Band bottom of a hexagonal array of quantum dots with space group P3̄m1

A particle in the infinite continuum has H = −∇²/(4π²) + V. The cell is spanned by two unit vectors 120° apart and a perpendicular one of length 0.8. With centres in fractional coordinates, V = −0.3 in balls of radius 0.18 centred at (1/3, 2/3, 0.2) and (2/3, 1/3, 0.8); and V = 0 elsewhere. Bound its least energy E₀.

Bounds are rounded outwards (lower ones down, upper ones up), and each term in a sum's upper bound is rounded up. Percentage widths come from the printed numbers.

The balls fill f = 2×(4π/3)×0.18³/(0.8×√3/2) ≈ 0.0705205 of the cell. So ⟨V⟩ ≈ −0.0211562, its variance is σ² ≈ 0.005899, and −0.3 ≤ E₀ ≤ −0.02115. Wave vectors are listed in the reciprocal basis, so exp(2πi G·r) is periodic for integers G = (h, j, l), and |G|² = (4/3)[h² + hj + j² + 1.171875l²]. The ground state is periodic, and every wave but the constant has kinetic energy t = |G|² ≥ 4/3. Temple's bound is ⟨V⟩ − σ²/(4/3 − 0.3 − ⟨V⟩) ≥ −0.02676. Capping all those t at 4/3 lowers H to 4/3 + V minus 4/3 times the projector on the constant. So E is a lower bound if 4/3 + V − E is positive, with harmonic mean at least 4/3. At E = −0.02662 that mean is 1/(0.0705205/(4/3 − 0.27338) + 0.9294795/(4/3 + 0.02662)) ≈ 1.333341.

The Fourier coefficients are V(G) = V f F S, where F = 3(sin x − x cos x)/x³ at x = 2π|G| × radius, and S is the mean of exp(−2πi G·r) over the centres. Let w sum |V(G)|² over a set of equivalent G, so that by Parseval the w total σ². Off the constant, H ≥ t − 0.3, so by the Schur complement any E below 31/30 with Σ w/(t − 0.3 − E) ≤ ⟨V⟩ − E is a lower bound. Try E = −0.02298, with F and w calculated from unrounded values:

G | count | t | x | F | S | w | w/(t − 0.27702) ≤
(1, 0, 0) | 6 | 4/3 | 1.31 | 0.840 | −0.5 | 0.0004732 | 0.000448
(0, 0, 1) | 2 | 1.5625 | 1.41 | 0.814 | 0.309 | 5.66×10⁻⁵ | 0.000045
(1, 0, 1) | 6 | 139/48 | 1.92 | 0.675 | −0.978 | 0.001172 | 0.000448
(0, 1, 1) | 6 | 139/48 | 1.92 | 0.675 | 0.669 | 0.0005484 | 0.000210
(1, 1, 0) | 6 | 4 | 2.26 | 0.573 | 1 | 0.0008832 | 0.000238
(2, 0, 0) | 6 | 16/3 | 2.61 | 0.465 | −0.5 | 0.000145 | 0.000029
(1, 1, 1) | 12 | 5.5625 | 2.67 | 0.447 | 0.309 | 0.000103 | 0.000020
(0, 0, 2) | 2 | 6.25 | 2.83 | 0.398 | −0.809 | 9.28×10⁻⁵ | 0.000016

The remaining 0.002425, or 41% of σ², has t ≥ 331/48 and adds at most 0.000367. The total, 0.001821, is under ⟨V⟩ − E ≥ 0.001823, so E₀ ≥ −0.02298, which beats −0.02662.

In real space, cut out a ball of radius 0.33 around each dot, with a free (Neumann) wall, which can only lower the energy. These don't overlap, and H ≥ 0 between them. At E = −0.05074 the radial solution sin(qr)/r has q ≈ 3.137, no node, and u′/u ≈ −0.603 at r = 0.18. The outer solution, with decay rate 1.4153 and no slope at the wall, has the lower value −0.604 there. Joined, they make a positive u with Hu ≥ Eu, so E₀ ≥ −0.05074, which is no better than −0.02298.

Now keep all waves below t = Λ, and write [g] for a function's matrix in them. Schur's bound subtracts ([V²] − [V]²)/(Λ − 0.3 − E) from [V]. Capping the kinetic energy at Λ replaces [V] by [1/(Λ + V − E)]⁻¹ − Λ + E, since a positive g is at least [1/g]⁻¹. Either way, E is a lower bound if t plus that matrix has no eigenvalue below E.

waves | Λ | Ritz (upper) | Schur | capped | width/(⟨V⟩ − E₀) | time
1 | 4/3 | −0.0211 | −0.0268 | −0.0267 | 369% | 2 ms
21 | 4 | −0.0221 | −0.0233 | −0.0233 | 79% | 3 ms
47 | 6.90 | −0.02249 | −0.02291 | −0.02290 | 27% | 5 ms
149 | 14.1 | −0.02265 | −0.02276 | −0.02276 | 7.3% | 22 ms
393 | 26.9 | −0.022659 | −0.022707 | −0.022706 | 3.1% | 0.2 s
977 | 148/3 | −0.022672 | −0.022690 | −0.022690 | 1.2% | 1.9 s

So −0.022690 ≤ E₀ ≤ −0.022672. The table's percentages take ⟨V⟩ − E₀ as 0.0015158. From 149 waves on, the width falls about as Λ^−1.4. The Ritz state has kinetic energy 0.0016, and 8.1% of its weight in the balls, which fill 7.1%.

Second-order perturbation theory has Σw/t ≈ 0.000355 + 0.000036 + 0.000405 + 0.000189 + 0.000221 + 0.000027 + 0.000019 + 0.000015, plus at most 0.000352. Its energy, in [−0.02278, −0.02242], isn't placed on either side of E₀ by these bounds.

At other strengths:

V scaled by | ⟨V⟩ | capped, one wave | E₀ from 393 waves
−1 | 0.02116 | 0.01745 | [0.019790, 0.019829]
0.25 | −0.00529 | −0.00558 | [−0.005382, −0.005378]
1 | −0.02116 | −0.02662 | [−0.022706, −0.022659]
4 | −0.08462 | −0.27580 | [−0.1153, −0.1142]